Exactly solvable pieces for the spin-1/2 Heisenberg model on a modulated kagome lattice, J = (−1, 1, 1/2)

Spins 1/2 sit on an infinite kagome lattice with a periodic pattern of couplings. Its 2D cell has twelve sites (A1 to A6, B1 to B6), and B5(1,−1) is B5 shifted by (1,−1) cells. Each cell's 24 bonds form three symmetry classes:
class 1, J₁ = −1: A1–A2, A1–A6, A2–A3, A3–A4, A4–A5, A5–A6 (making hexagons)
class 2, J₂ = 1: B1–B5(1,−1), B1–B6(0,−1), B2–B3(−1,0), B2–B4(0,−1), B3–B4(1,−1), B5–B6(−1,0) (making triangles)
class 3, J₃ = 1/2: A1–B2, A1–B5, A2–B1, A2–B2, A3–B1, A3–B3, A4–B3, A4–B6, A5–B4, A5–B6, A6–B4, A6–B5 (making dodecagons)
H = Σ J Sᵢ·Sⱼ counts each bond once, with ħ = 1. Bound the ground-state energy per site, e.

Decimal bounds are rounded outwards (lower ones down, upper ones up). Gaps and percentages come from the printed numbers.

Let cₖ be the mean of ⟨S·S⟩ over class k. The classes have 1/2, 1/2 and 1 bonds per site, so e = −(1/2)c₁ + (1/2)c₂ + (1/2)c₃. An operator inequality on a small piece, averaged over its symmetry copies, constrains c₁, c₂ and c₃ in any state. Minimizing e under such constraints gives a lower bound. A piece's sites are numbered as listed, and a sum of spins shares its letter with its quantum number.

Single bonds allow −3/4 ≤ c₁, c₂, c₃ ≤ 1/4, so e ≥ −7/8, with the optimum c = (1/4, −3/4, −3/4).

Stars.
(a) On the four-arm star {B1, A2, A3, B6(0,−1), B5(1,−1)}, K = S₂+S₃+S₄+S₅ and T = S₁+K give S₁·K = (1/2)T(T+1) − (1/2)K(K+1) − 3/8, with minimum −3/2 at (K, T) = (2, 3/2) (next −1 at (1, 1/2), then 0 at (0, 1/2)). Its bonds 1–4, 1–5 (class 2) and 1–2, 1–3 (class 3) give 2c₂ + 2c₃ ≥ −3/2, which the last optimum's −3 violates.
By c₁ ≤ 1/4 and (a), e = (1/2)(−c₁) + (1/4)(2c₂ + 2c₃) ≥ −1/8 − 3/8 = −1/2, now at c = (1/4, −1/2, −1/4).

Simplices.
(b) On the triangle {B1, B6(0,−1), B5(1,−1)}, T = S₁+S₂+S₃ gives S₁·S₂ + S₁·S₃ + S₂·S₃ = (1/2)T(T+1) − 9/8, with minimum −3/4 at T = 1/2 (next 3/4 at 3/2). Its three bonds of class 2 give 3c₂ ≥ −3/4, which the last optimum's −3/2 violates.
They gain nothing, as c = (1/4, −1/4, −1/2) has the same energy and satisfies the earlier ones and both inequalities kept for these pieces. The other is c₁ + 2c₃ ≥ −3/4, from equal weights on the triangle {A1, A2, B2}.

Pieces with weighted inner bonds.
(c) On the 5-site piece {B1, A2, A3, B6(0,−1), B5(1,−1)}, K = S₄+S₅, L = S₂+S₃+K and T = S₁+L give 2S₁·L + S₄·S₅ = T(T+1) − L(L+1) + (1/2)K(K+1) − 3/2, with minimum −11/4 at (K, L, T) = (0, 1, 1/2) and (1, 2, 3/2) (next −7/4 at (1, 1, 1/2)). Its bonds 1–4, 1–5, 4–5 (class 2) and 1–2, 1–3 (class 3), counted with their weights, give 5c₂ + 4c₃ ≥ −11/4, which the last optimum's −13/4 violates.
The new optimum also rests on a piece of an earlier kind.
(d) On the two-arm star {A1, B2, B5}, K = S₂+S₃ and T = S₁+K give S₁·K = (1/2)T(T+1) − (1/2)K(K+1) − 3/8, with minimum −1 at (K, T) = (1, 1/2) (next 0 at (0, 1/2), then 1/2 at (1, 3/2)). Its two bonds of class 3 give 2c₃ ≥ −1, which the last optimum's −1 just meets.
By c₁ ≤ 1/4, (d) and (c), e = (1/2)(−c₁) + (1/20)(2c₃) + (1/10)(5c₂ + 4c₃) ≥ −1/8 − 1/20 − 11/40 = −9/20, now at c = (1/4, −3/20, −1/2).

Trial states give upper bounds.
Point the spins in a plane, with A1 at 0°, A2 at 0°, A3 at 0°, A4 at 0°, A5 at 0°, A6 at 0°, B1 at 180°, B2 at 180°, B3 at 180°, B4 at 180°, B5 at 180°, B6 at 180°, and turn them by 120° and 240° per cell along the two axes. Then c₁ = (1/4)cos 0°, c₂ = (1/4)cos 120° and c₃ = (1/4)cos 180°, so e ≤ −5/16 = −0.3125.
Put B1, B2, B3, B4, B5 and B6 down and A1, A2, A3, A4, A5 and A6 up, reversing with each step along the second axis. Then 0 of 6, 4 of 6 and 12 of 12 bonds are antiparallel, so c = (1/4, −1/12, −1/4) and e ≤ −7/24 < −0.2916.
On each antiparallel bond, with i up and j down, now apply exp(−2iθ SˣᵢSʸⱼ), and write s = sin θ, u = cos θ. These gates commute, and a partner of spin S shortens a site's mean spin by u^(2S). Summing 2S over a site's partners gives m = 2 (A1, A2, A3, A4, A5, A6), 4 (B1, B4) and 3 (B2, B3, B5, B6). With g = uᵐ⁻¹, a gated bond's ⟨S·S⟩ is multiplied by gᵢgⱼ + s(gᵢ + gⱼ), and any other's by u^(2S) for each partner that its ends don't share:
  c₁ = (1/4)u²
  c₂ = (1/12)u⁴ − (1/6)u⁵ − (1/6)su² − (1/6)su³
  c₃ = −(1/6)u³ − (1/12)u⁴ − (1/4)su − (1/6)su² − (1/12)su³
At s = 0.33, c ≈ (0.222775, −0.154033, −0.356390) and e ≤ −0.3665.
Or isolate the two-arm star {A6, A1, A5}, the triangle {B1, A2, A3}, the bond {A4, B3} and the bonds {B2, B4(0,−1)} and {B5, B6(−1,0)}, repeated in every cell. Rotation-averaged ground states make all other bonds vanish. On {A6, A1, A5}, K = S₂+S₃ and T = S₁+K give −S₁·K = −(1/2)T(T+1) + (1/2)K(K+1) + 3/8, with minimum −1/2 at (K, T) = (1, 3/2). On {B1, A2, A3}, K = S₂+S₃ and T = S₁+K give (1/2)S₁·K − S₂·S₃ = (1/4)T(T+1) − (3/4)K(K+1) + 9/16, with minimum −3/4 at (K, T) = (1, 1/2). So e ≤ (−1/2 − 3/4 − 3/8 − 2 × 3/4)/12 = −25/96 < −0.2604.

Each row keeps the pieces above it, except in the last column. Gaps run from the exact fractions above to the −0.3665 of the gated state, relative to its magnitude.
pieces added | inequalities kept for these pieces (the strongest for each left side) | e ≥ | gap | e ≥ from these and single bonds
single bonds | 6 | −0.8750 | 139% | −0.8750
stars | 9 | −0.5000 | 36% | −0.5000
simplices | 2 | −0.5000 | 36% | −0.5000
pieces with weighted inner bonds | 20 | −0.4500 | 23% | −0.4500
The last column also rests on:
  2c₁ + 4c₃ ≥ −3/2, from weights 1 (1–2, 1–3, 1–4, 1–5, 2–3, 4–5) on the bow tie {A1, A2, B2, A6, B5}
  for simplices, e = (3/4)(−c₁) + (1/6)(3c₂) + (1/4)(c₁ + 2c₃) ≥ −3/16 − 1/8 − 3/16 = −1/2
  for pieces with weighted inner bonds, e = (11/20)(−c₁) + (1/40)(2c₁ + 4c₃) + (1/10)(5c₂ + 4c₃) ≥ −11/80 − 3/80 − 11/40 = −9/20
Of the inequalities kept in all rows together, 25 aren't printed above, as no bound in the table needs them.

So −0.4500 ≤ e ≤ −0.3665. The gated state leaves slack 0.0272 in c₁ ≤ 1/4, 0.2872 in (d) and 0.5543 in (c). Multiplied by 1/2, 1/20 and 1/10, that is 16%, 17% and 66% of the gap of 0.0835 (99% in all, owing to rounding). With e ≤ −0.3665, single bonds and the lettered inequalities force c₁ ≥ 0.083; −0.250 ≤ c₂ ≤ 0.017; −0.500 ≤ c₃ ≤ −0.233.

Varying J₂ alone needs no new inequality. The bound is then a broken line:
J₂ | optimal c | e ≥
0 to 5/4 | (1/4, −3/20, −1/2) | −3/8 − (3/40)J₂
5/4 to 2 | (1/4, −1/4, −3/8) | −5/16 − (1/8)J₂